Density-matrix bounds for NS⁺ as its bond stretches, (10e, 8o)

The bond length is set to r = 1.2, 1.43, 1.7, 2.1, 2.4, 2.9 and 3.6 Å. At each point H is the Coulomb Hamiltonian of 10 electrons in the 8 natural orbitals of a ¹A₁ CASSCF/cc-pVDZ solution, with 6 inner orbitals (4 a₁, 1 b₁, 1 b₂) kept full. This finite model is defined by its integrals in double precision, and its lower bounds say nothing about the continuum.

Orbitals at 1.43 Å (C2v labels; main atomic weights):
1 (a₁): mainly s (σ); S 3s 74%, N 2s 24%
2 (a₁): mainly s (σ); N 2s 63%, S 3p 14%
3 (a₁): σ; N 2p 61%, S 3p 35%
4 (b₁), 5 (b₂): π; S 3p 53%, N 2p 45%
6 (b₁), 7 (b₂): π*; N 2p 53%, S 3p 45%
8 (a₁): σ*; S 3p 43%, N 2p 25%

E(r) is H's lowest singlet eigenvalue, in millihartree (mEh) from −451.582 hartree. The correlation energy will mean its depth below the restricted Hartree–Fock solution of H that is reached from Φ, the closed-shell determinant of these orbitals with most weight in that state. How do the lower bounds hold up along this path, and do MP2 or coupled cluster fall below them?

Energy bounds are rounded outwards (lower ones down, upper ones up), and MP2, CCSD and CCSD(T) energies towards E. The bounds' gaps, and the percentages that follow, come from the printed numbers.

⟨H⟩ is linear in the one- and two-electron density matrices (the moments), so its minimum under conditions that every state obeys is a lower bound, here certified in interval arithmetic. The minimizing moments are called the optimum. With annihilators a, occupations n = a†a and their total N, ⟨B†B⟩ ≥ 0 for any linear combination B of monomials aa (D), a†a† (Q) or a†a (G). For aaa (T1) or a†aa (T2), the three-electron terms cancel in ⟨B†B + BB†⟩ ≥ 0. The moments are spin-invariant, and obey the sum rules ⟨X(N − 10)⟩ = ⟨XS_z⟩ = 0 for X = 1 or a†a.

Full CI gives the trial state Ψ (¹A₁), which is numerically exact, so the gaps below are the lower bounds' own slack.
r | natural occupations | weight of Φ | correlation energy | E ≤
1.2 Å | 2.00 1.99 1.98 1.95 1.95 0.05 0.05 0.02 | 0.94 | 115 | 2.196
1.43 Å | 2.00 1.99 1.97 1.92 1.92 0.09 0.09 0.03 | 0.90 | 155 | −156.277
1.7 Å | 1.99 1.98 1.94 1.84 1.84 0.17 0.17 0.06 | 0.82 | 216 | −115.19
2.1 Å | 2.00 1.99 1.82 1.52 1.52 0.48 0.48 0.18 | 0.52 | 269 | −18.90
2.4 Å | 2.00 1.99 1.63 1.24 1.24 0.76 0.76 0.37 | 0.27 | 293 | 11.46
2.9 Å | 2.00 2.00 1.32 1.07 1.07 0.93 0.93 0.68 | 0.12 | 344 | 26.91
3.6 Å | 2.00 2.00 1.11 1.02 1.02 0.98 0.98 0.89 | 0.08 | 392 | 32.91

Lower bounds, with each gap as a share of the correlation energy:
r | DQ | DQG | DQG+T1 | DQG+T1+T2
1.2 Å | −510 (445%) | −7.19 (8.2%) | −4.13 (5.5%) | 1.570 (0.54%)
1.43 Å | −921 (493%) | −168.97 (8.2%) | −165.67 (6.1%) | −157.647 (0.88%)
1.7 Å | −1244 (523%) | −133.77 (8.6%) | −130.06 (6.9%) | −118.24 (1.4%)
2.1 Å | −1599 (587%) | −41.8 (8.5%) | −36.75 (6.6%) | −24.96 (2.3%)
2.4 Å | −1776 (610%) | −8.7 (6.9%) | −3.08 (5.0%) | 5.80 (1.9%)
2.9 Å | −1984 (585%) | 14.05 (3.7%) | 17.44 (2.8%) | 21.79 (1.5%)
3.6 Å | −2181 (565%) | 23.05 (2.5%) | 23.64 (2.4%) | 25.15 (2.0%)
mean seconds | 0.2 | 0.3 | 0.7 | 3.6

Next is the DQG optimum, uncertified. An eigenvalue is the least value of a condition's mean square over B with coefficients of norm 1 (– if above −10⁻⁵).
r | DQG gap | largest difference from Ψ's occupations | T1 eigenvalue | T2 eigenvalue | gap closed by T1
1.2 Å | 9.386 | 0.0097 | −0.0051 | −0.0082 | 33%
1.43 Å | 12.693 | 0.017 | −0.0069 | −0.011 | 26%
1.7 Å | 18.58 | 0.027 | −0.0095 | −0.017 | 20%
2.1 Å | 22.9 | 0.012 | −0.021 | −0.053 | 22%
2.4 Å | 20.16 | 0.056 | −0.042 | −0.072 | 28%
2.9 Å | 12.86 | 0.083 | −0.059 | −0.11 | 26%
3.6 Å | 9.86 | 0.073 | −0.076 | −0.14 | 6.0%

At 1.43 Å, Ψ has the leading weights |22222000⟩ 0.898, |22211110⟩ 0.024, |22202200⟩ 0.020 (digits are occupations of that point's natural orbitals, in order). The DQG optimum violates T2, for example on orbitals 2 [mainly s (σ)], 4 [π] and 7 [π*]. Take B₁ = a†₄↑a₇↑a₂↑ and B₂ = a†₄↓a₇↓a₂↑ (braces are anticommutators).
rounded mean of | Ψ | DQG
{B₁†, B₁} = n₂↑(1−n₄↑)n₇↑ + (1−n₂↑)n₄↑(1−n₇↑) = n₄↑ − n₂↑n₄↑ + n₂↑n₇↑ − n₄↑n₇↑ | 0.0110 | 0.0056
{B₂†, B₂} = n₂↑(1−n₄↓)n₇↓ + (1−n₂↑)n₄↓(1−n₇↓) | 0.0110 | 0.0054
{B₁†, B₂} = −[n₂↑ + (1−n₂↑)]a†₄↓a†₇↑a₇↓a₄↑ = −a†₄↓a†₇↑a₇↓a₄↑ | −0.0040 | −0.0074
In the last column the cross term's size exceeds the Cauchy–Schwarz limit √(0.0056×0.0054) = 0.0055. For B = B₁ + B₂, ⟨B†B + BB†⟩ = 0.0056 + 0.0054 − 2×0.0074 = −0.0038, against 0.0140 in Ψ. Alone, this 2×2 block gives E ≥ −168.95, closing 0.2% of the gap.

That optimum also violates T1, for example on orbitals 2 [mainly s (σ)], 4 [π] and 6 [π*]. Take B₁ = a₄↑a₂↓a₂↑ and B₂ = a₆↓a₆↑a₄↑.
rounded mean of | Ψ | DQG
{B₁†, B₁} = n₂↑n₂↓n₄↑ + (1−n₂↑)(1−n₂↓)(1−n₄↑) = 1 − n₂↑ − n₂↓ − n₄↑ + n₂↑n₂↓ + n₂↑n₄↑ + n₂↓n₄↑ | 0.9510 | 0.9494
{B₂†, B₂} = n₄↑n₆↑n₆↓ + (1−n₄↑)(1−n₆↑)(1−n₆↓) | 0.0050 | 0.0036
{B₁†, B₂} = [n₄↑ + (1−n₄↑)]a†₂↑a†₂↓a₆↓a₆↑ = a†₂↑a†₂↓a₆↓a₆↑ | −0.0543 | −0.0648
In the last column the cross term's size exceeds the Cauchy–Schwarz limit √(0.9494×0.0036) = 0.0585. For B = B₁ + 12B₂, ⟨B†B + BB†⟩ = 0.9494 + 144×0.0036 − 24×0.0648 = −0.0874, against 0.3678 in Ψ. Alone, this 2×2 block gains next to nothing.

At 2.1 Å, where the DQG gap is largest in mEh, Ψ has the leading weights |22222000⟩ 0.520, |22202200⟩ 0.104, |22220020⟩ 0.104. The DQG optimum violates T2, for example on orbitals 3 [σ], 4 [π], 6 [π*] and 8 [σ*]. Take B₁ = a†₆↓a₈↑a₄↑ and B₂ = a†₈↓a₈↑a₃↑.
rounded mean of | Ψ | DQG
{B₁†, B₁} = n₄↑(1−n₆↓)n₈↑ + (1−n₄↑)n₆↓(1−n₈↑) = n₆↓ − n₄↑n₆↓ + n₄↑n₈↑ − n₆↓n₈↑ | 0.220 | 0.240
{B₂†, B₂} = n₃↑n₈↑(1−n₈↓) + (1−n₃↑)(1−n₈↑)n₈↓ | 0.034 | 0.003
{B₁†, B₂} = −[n₈↑ + (1−n₈↑)]a†₄↑a†₈↓a₆↓a₃↑ = −a†₄↑a†₈↓a₆↓a₃↑ | 0.065 | 0.060
In the last column the cross term's size exceeds the Cauchy–Schwarz limit √(0.240×0.003) = 0.027. For B = B₁ − 3B₂, ⟨B†B + BB†⟩ = 0.240 + 9×0.003 − 6×0.060 = −0.093, against 0.136 in Ψ. Alone, this 2×2 block gives E ≥ −41.5, closing 1.3% of the gap.

That optimum also violates T1, for example on orbitals 3 [σ], 4 [π], 6 [π*] and 8 [σ*]. Take B₁ = a₆↓a₆↑a₃↑, B₂ = a₈↑a₆↓a₄↑ and B₃ = a₈↑a₆↑a₄↓.
rounded mean of | Ψ | DQG
{B₁†, B₁} = n₃↑n₆↑n₆↓ + (1−n₃↑)(1−n₆↑)(1−n₆↓) = 1 − n₃↑ − n₆↑ − n₆↓ + n₃↑n₆↑ + n₃↑n₆↓ + n₆↑n₆↓ | 0.186 | 0.190
{B₂†, B₂} = n₄↑n₆↓n₈↑ + (1−n₄↑)(1−n₆↓)(1−n₈↑) | 0.043 | 0.051
{B₃†, B₃} = n₄↓n₆↑n₈↑ + (1−n₄↓)(1−n₆↑)(1−n₈↑) | 0.022 | 0.017
{B₁†, B₂} = −[n₆↓ + (1−n₆↓)]a†₃↑a†₆↑a₈↑a₄↑ = −a†₃↑a†₆↑a₈↑a₄↑ | 0.067 | 0.085
{B₁†, B₃} = [n₆↑ + (1−n₆↑)]a†₃↑a†₆↓a₈↑a₄↓ = a†₃↑a†₆↓a₈↑a₄↓ | −0.003 | −0.026
{B₂†, B₃} = [n₈↑ + (1−n₈↑)]a†₄↑a†₆↓a₆↑a₄↓ = a†₄↑a†₆↓a₆↑a₄↓ | 0.011 | 0.021
For B = B₁ − 2B₂ + 2B₃, the last column gives ⟨B†B + BB†⟩ = 0.190 + 4×0.051 + 4×0.017 − 4×0.085 − 4×0.026 − 8×0.021 = −0.150, against 0.078 in Ψ. Alone, this 3×3 block gives E ≥ −41.6, closing 0.9% of the gap.

At 3.6 Å, Ψ has the leading weights |22211110⟩ 0.098, |22121011⟩ 0.084, |22112101⟩ 0.084. The DQG optimum violates T2, for example on orbitals 3 [σ], 4 [π], 6 [π*] and 8 [σ*]. Take B₁ = a†₈↓a₆↑a₃↓ and B₂ = a†₈↓a₈↑a₄↓.
rounded mean of | Ψ | DQG
{B₁†, B₁} = n₃↓n₆↑(1−n₈↓) + (1−n₃↓)(1−n₆↑)n₈↓ = n₈↓ + n₃↓n₆↑ − n₃↓n₈↓ − n₆↑n₈↓ | 0.390 | 0.476
{B₂†, B₂} = n₄↓n₈↑(1−n₈↓) + (1−n₄↓)(1−n₈↑)n₈↓ | 0.217 | 0.029
{B₁†, B₂} = [(1−n₈↓) + n₈↓]a†₃↓a†₆↑a₈↑a₄↓ = a†₃↓a†₆↑a₈↑a₄↓ | −0.220 | −0.184
In the last column the cross term's size exceeds the Cauchy–Schwarz limit √(0.476×0.029) = 0.117. For B = B₁ + 2B₂, ⟨B†B + BB†⟩ = 0.476 + 4×0.029 − 4×0.184 = −0.144, against 0.378 in Ψ. Alone, this 2×2 block, the better of two tried, gives E ≥ 23.08, closing 0.3% of the gap.

MP2, CCSD (iterated from the CISD amplitudes) and CCSD(T) are floating-point values for the same H, on the restricted Hartree–Fock solution that Φ relaxes to. A value below a lower bound is marked with the first rung that shows it. A – means that the method was not run, the reference being too poor, or did not converge. Unmarked values lie above E.
r | HOMO–LUMO gap (hartree) | MP2 | CCSD | CCSD(T)
1.2 Å | 0.81 | 8.5 | 4.2 | 3.19
1.43 Å | 0.65 | −158.00 < DQG+T1+T2 | −151.4 | −153.8
1.7 Å | 0.48 | −139.7 < DQG | −103.1 | −109.2
2.1 Å | 0.38 | 168.2 | −9.8 | −122.8 < DQG
2.4 Å | 0.37 | 239.5 | – | –
2.9 Å | 0.30 | 295.5 | – | –
3.6 Å | 0.19 | 324.7 | – | –
MP2 is below this H's exact energy at 1.43 Å and 1.7 Å, at 1.7 Å by at least −118.24 − (−139.7) = 21.46 mEh (9.9% of the correlation energy). CCSD(T) is below this H's exact energy at 2.1 Å, by at least −24.96 − (−122.8) = 97.84 mEh (36% of the correlation energy).

One point's lower bound and another's upper bound enclose E(3.6 Å) − E(1.43 Å), which the trial energies put at 189.187.
conditions | at least | at most | width over that
DQG | 23.05 − (−156.277) = 179.327 | 32.91 − (−168.97) = 201.88 | 12%
DQG+T1 | 23.64 − (−156.277) = 179.917 | 32.91 − (−165.67) = 198.58 | 9.9%
DQG+T1+T2 | 25.15 − (−156.277) = 181.427 | 32.91 − (−157.647) = 190.557 | 4.8%
DQG proves that 1.43 Å is the lowest of these points in this orbital space, whereas DQ cannot rule out 1.2 Å, 1.7 Å, 2.1 Å, 2.4 Å, 2.9 Å or 3.6 Å.